Heat-bath dynamics of a gas of hard rods

Each site of an infinite chain is empty (0) or holds a particle (1). There may be no pair of particles at distance 1. A configuration's weight has a factor 1/2 for each particle. At rate 1 each site is redrawn given all the others. Bound the generator's gap Δ in equilibrium.

All bounds are rounded outwards (lower ones down, upper ones up). The percentage width comes from the printed bounds, as does the percentage after “at least”, which is rounded down.

Minus the generator is H = Σhᵢ, with projectors hᵢ = 1 − (conditional average over site i). In each context, with a dot for that site, the odds of 0:1 are
2:1 in 0·0
Elsewhere its value is forced.
The moves connect all fillings of 2 or more sites, so only constants are invariant.

Path coupling gives Δ ≥ κ if a one-site difference between two copies always heals faster, by κ, than it spreads. It spreads to a neighbour at the difference of that neighbour's two flip rates. The worst contexts, one for each net rate:
context | healing rate | spreading rates at offsets −1,1 | net
10·01 | 1 | 0, 0 | 1
00·01 | 1 | 1/3, 0 | 2/3
00·00 | 1 | 1/3, 1/3 | 1/3
So Δ ≥ 1/3.

H² is H plus anticommutators, and only nearby ones can be negative. They obey {hᵢ,hⱼ} ≥ −c(hᵢ + hⱼ), with c the largest canonical correlation below 1 between the two sites, given the rest. The leading cases, one for each nonzero value:
context | joint weights | c²
0··0 | [[2,1], [1,0]] | 1²/(3·1·3·1) = 1/9
So c ≤ 1/3: H² ≥ (1 − 2c)H gives Δ ≥ 1/3.

The transfer matrix on 0, 1 is [[2,1], [2,0]]/2. From 2x² − 2x − 1 = 0 its top eigenvalue is (1 + √3)/2, with left vector (1, 0.3660) and right (1, 0.7321). Unrounded, these give P(00) = 0.5774, P(01) = 0.2113, P(10) = 0.2113.

Upper bounds. A test function Σₓe^(ikx)uₓ gives Δ ≤ f/S, its Dirichlet form over its variance, per site. Below, [w] is 1 where the string w occurs and 0 elsewhere. For u = [0] at k = π, f sums probability × rate × |change|² over one direction of each move that contributes: (1→0) 0.2113 × 2/3 × 1. S is the Fourier sum of the covariances at all distances, and both come from unrounded values. The best few distinct bounds from each length of string, with k the best multiple of π/2 or π/3 for each u:
u | mean | covariance at distance 0, 1, … | k | S | f | Δ ≤
[0] | 0.789 | 0.167, −0.0447, 0.0120 | π | 0.2887 | 0.1409 | 0.489
[00] | 0.577 | 0.244, 0.0893, −0.0239 | 2π/3 | 0.19245 | 0.14088 | 0.733
[01] | 0.211 | 0.167, −0.0447, 0.0120 | π | 0.2887 | 0.1409 | 0.489
[000] | 0.423 | 0.244, 0.131, 0.0479 | π | 0.11325 | 0.085614 | 0.756
[010] | 0.211 | 0.167, −0.0447, 0.0120 | π | 0.2887 | 0.1409 | 0.489
[0010] | 0.155 | 0.131, −0.0239, −0.0239, 0.00641 | π | 0.11325 | 0.085614 | 0.756
Optimizing u on 2, 3, 4, 7, 9 sites (1, 2, 3, 13, 34 parameters, 0.08 s) gives Δ ≤ 0.4881, 0.479483, 0.479483, 0.479483, 0.479483 at k = π.

Lower bounds. Let εₘ be the least nonzero level of m consecutive terms with the worst fixed boundary. Terms more than 1 apart commute, so their products are ≥ 0, and ‖h‖ ≤ 1. Squaring the block and adding its translates, as Knabe did, then gives Δ ≥ (mεₘ − 1)/(m − 1). Gosset and Mozgunov's weights j(m + 1 − j) on the terms give (28/27)(ε₆ − 3/28) at m = 6. A semidefinite program also finds a γ for which H² − γH splits into positive m-term pieces and positive distant products, so Δ ≥ γ.
m | largest matrix | εₘ ≥ | that boundary | Knabe | Gosset–Mozgunov | unknowns in the program | γ | seconds
2 | 3 | 2/3 | 0…0 | 1/3 | 1/3 | 1 | 0.333 | 0.02
3 | 5 | 0.5879 | 0…0 | 0.381 | 0.399 | 5 | 0.468 | 0.03
4 | 8 | 0.5523 | 0…0 | 0.403 | 0.419 | 17 | 0.479482 | 0.03
5 | 13 | 0.5319 | 0…0 | 0.414 | 0.425 | – | not run | <0.01
6 | 21 | 0.5191 | 0…0 | 0.422 | 0.427 | – | not run | <0.01
7 | 34 | 0.5104 | 0…0 | 0.4288 | 0.427 | – | not run | <0.01
8 | 55 | 0.5044 | 0…0 | 0.4336 | 0.426 | – | not run | <0.01
9 | 89 | 0.4999 | 0…0 | 0.437 | 0.425 | – | not run | 0.01

So 0.479482 ≤ Δ ≤ 0.479483, a width of under 0.001% of the upper bound. The level ε₉ exceeds Δ by at least 4.2%.